Boundary terms in a cluster bound for the symmetric periodic Anderson model on the two-leg ladder with flux π at n = 2

Spin-½ electrons move on an infinite one-dimensional lattice with sites A and B in each cell. Each site i also has a second orbital, labelled i′. Each cell's bonds, with the far end's cell offset in brackets, are of two types:
  α: A–A(1), with t = 1; B–B(1), with t = −1
  β (rungs): A–B, with t = 0.7
Each site has three bonds.

  H = −Σ_bonds t T_ij + Σ_sites [(U₂/2) q_i′² − v T_ii′],

with T_ij = Σ_σ (c†_iσ c_jσ + h.c.) and q_i = n_i − 1. Here U₂ = 8 and v = 0.75. There are n = 2 electrons per site, or 4 per cell, and e is the ground-state energy per site.

Take the cluster A0 B0 A1, with sites numbered 1 to 3 in that order. Sites are named by position, so B1 is site B of cell 1. Which equalities between the means of equivalent operators raise its lower bound on e most, starting from equal weights?

Bounds are rounded outwards (lower ones down, upper ones up). Gaps and percentages come from the printed numbers.

Averaging a ground state over the lattice's symmetries keeps its energy and gives equivalent terms equal means. All sites are equivalent. Symmetries may change signs of c, so within a type a hopping on a bond of opposite t counts with a minus sign. So if a cluster operator h has the same total coefficient, for each type of term, as one cell of H, then 2e = ⟨h⟩, which is at least the lowest level λ of h over all sectors of particle number and Sᶻ. Particle–hole symmetry makes a chemical potential unnecessary. A cluster's means refer to the lowest state of h, or to a mixture if there are several. The cluster has the bonds α 13, β 12. Equal weights give
  h = −0.5(T_11′ + T_22′ + T_33′) − 2 T_13 − 0.7 T_12 + (8/3)(q_1′² + q_2′² + q_3′²),
and e ≥ −2.3298. The largest sector has 400 states. Some of the means that should agree are (uncertified)
  q_1′² 0.012, q_2′² 0.093, q_3′² 0.015;
  T_11′ 0.231, T_22′ 1.114, T_33′ 0.255.

Upper bounds come from trial states. Uncorrelated sites, filled at random so as to minimize just the on-site terms, have energy −0.5. A Hartree–Fock state in a doubled cell (local spins up to 0.49 per orbital, hardly any net spin) gives e ≤ −1.6088. Matrix-product states of bond dimension 16, 40 and 100 give e ≤ −1.5826, −1.6066 and −1.6114. A gap is the distance from a lower bound to −1.6114, relative to the energy −0.5 + 1.6114 = 1.1114 gained over the uncorrelated sites.

If operators F and G are equivalent in the lattice, a multiple of F − G may be added to h, and the best one forces ⟨F⟩ = ⟨G⟩. The sign changes can also make a mean vanish. Such operators are left out here, although forcing them to zero may gain more than any of these relations. We write S_i for the spin at i and Y_ij = Σ_σ (c†_iσ c_jσ + h.c.)(n_i,−σ − n_j,−σ)². For the five types of operator whose means disagree most, among simple ones on up to three orbitals, imposing just the most violated relation gives
  Y_22′ − Y_11′, with mean 0.950: e ≥ −2.2378;
  T_22′ − T_11′, with mean 0.883: e ≥ −2.2506;
  S_1·S_1′ − S_2·S_2′, with mean 0.589: e ≥ −2.2363;
  q_1² T_22′ − q_2² T_11′, with mean 0.521: e ≥ −2.2515;
  q_3² T_22′ − q_2² T_33′, with mean 0.505: e ≥ −2.2590.
Each step below makes such trials and keeps the best, reoptimizing all coefficients. An arrow is a translation, and ~ another symmetry.
step | F | G | their sites | ⟨F⟩, ⟨G⟩ before | both after | lower bound | its rise as a share of the starting gap
1 | S_1·S_1′ | S_2·S_2′ | A0 ~ B0 | −0.024, −0.613 | −0.031 | −2.2363 | 13%
2 | −T_2′3 | T_23′ | B0 A1 ~ B0 A1 | 0.058, −0.378 | 0.010 | −2.2232 | 1.8%
3 | S_2′·S_3 | S_2·S_3′ | B0 A1 ~ B0 A1 | −0.007, −0.164 | −0.007 | −2.2229 | 0.04%
4 | q_1² | q_2² | A0 ~ B0 | 0.497, 0.127 | 0.497 | −2.2229 | 0%

Steps 1, 2, 3 and 4 bring in operators that h did not contain. Rounded to three decimals, which removes step 4, the final certificate adds to h
  0.32(S_1·S_1′ − S_2·S_2′) + 0.093(−T_2′3 − T_23′) + 0.011(S_2′·S_3 − S_2·S_3′).
With 0, 1, 2, … electrons the lowest levels are about 8.00, 5.00, 2.11, −0.57, −2.80, −4.446, −4.446, −4.446, −2.80, −0.57, 2.11, 5.00, 8.00. The proved minimum gives e ≥ −4.4457/2 ≥ −2.2229.

Optimizing the weights of H's terms imposes 4 relations and gives −2.2303. Whole families (on any orbitals, primed or not), with P_ij = c†_i↑ c†_i↓ c_j↓ c_j↑ + h.c., X_ij = Σ_σ (c†_iσ c_jσ + h.c.)(n_i,−σ − ½), S_ij = ½ c†_i σ c_j + h.c. (σ being the Pauli matrices) and R_kij = c†_k↑ c†_k↓ (c_i↓ c_j↑ + c_j↓ c_i↑) + h.c., add to that:
family | more relations | lower bound | share of that gap closed
+ T_ij | 1 | −2.2184 | 1.9%
+ X_ij | 6 | −2.2188 | 1.9%
+ q_k² T_ij | 12 | −2.2197 | 1.7%
+ S_k·S_ij | 6 | −2.2198 | 1.7%
+ S_i·S_j | 5 | −2.2199 | 1.7%
+ q_k² S_i·S_j | 18 | −2.2204 | 1.6%
+ Y_ij | 3 | −2.2214 | 1.4%
+ P_ij | 5 | −2.2232 | 1.1%
+ R_kij | 6 | −2.2251 | 0.8%
+ q_i q_j | 5 | −2.2253 | 0.8%
+ q_k T_ij | 6 | −2.2254 | 0.8%
+ q_i² | 2 | −2.2268 | 0.6%
+ q_i² q_j² | 5 | −2.2270 | 0.5%
+ the families on up to two orbitals together | 32 | −2.2182 | 2.0%
+ the families on up to three orbitals together | 80 | −2.2182 | 2.0%
The first eight families' largest mismatches at the optimized weights are −T_2′3 0.105 against T_23′ −0.410; X_23 0.255 against −X_32 −0.040; −q_3² T_23′ 0.207 against q_2² T_2′3 −0.048; S_2′·S_23 0.063 against −S_3′·S_23 −0.447; S_2′·S_3 −0.049 against S_2·S_3′ −0.613; q_2² S_2′·S_3 −0.008 against q_3² S_2·S_3′ −0.304; −Y_2′3 0.064 against Y_23′ −0.346; P_23′ 0.009 against P_2′3 0.002.
The last row took 3 s from a warm start, and the four chosen relations reach 96% of its gain over their starting point.

The gap 0.6068 of the best bound splits among the terms of H by the difference of their uncertified means (each T as on the first bond of its type):
term | coefficient per site | mean in the bound | in the best trial state | part of the gap
q_i′² | 4 | 0.0178 | 0.0227 | 0.020
T_ii′ | −0.75 | 0.2847 | 0.3267 | −0.032
T_ij on α bonds | −1 | 1.8503 | 1.0936 | 0.757
T_ij on β bonds | −0.35 | 0.6442 | 1.0392 | −0.138

Result: −2.2182 ≤ e ≤ −1.6114, a gap of 55%. The lower bound comes from adding the families on up to two orbitals together, by a separate certificate that is not shown.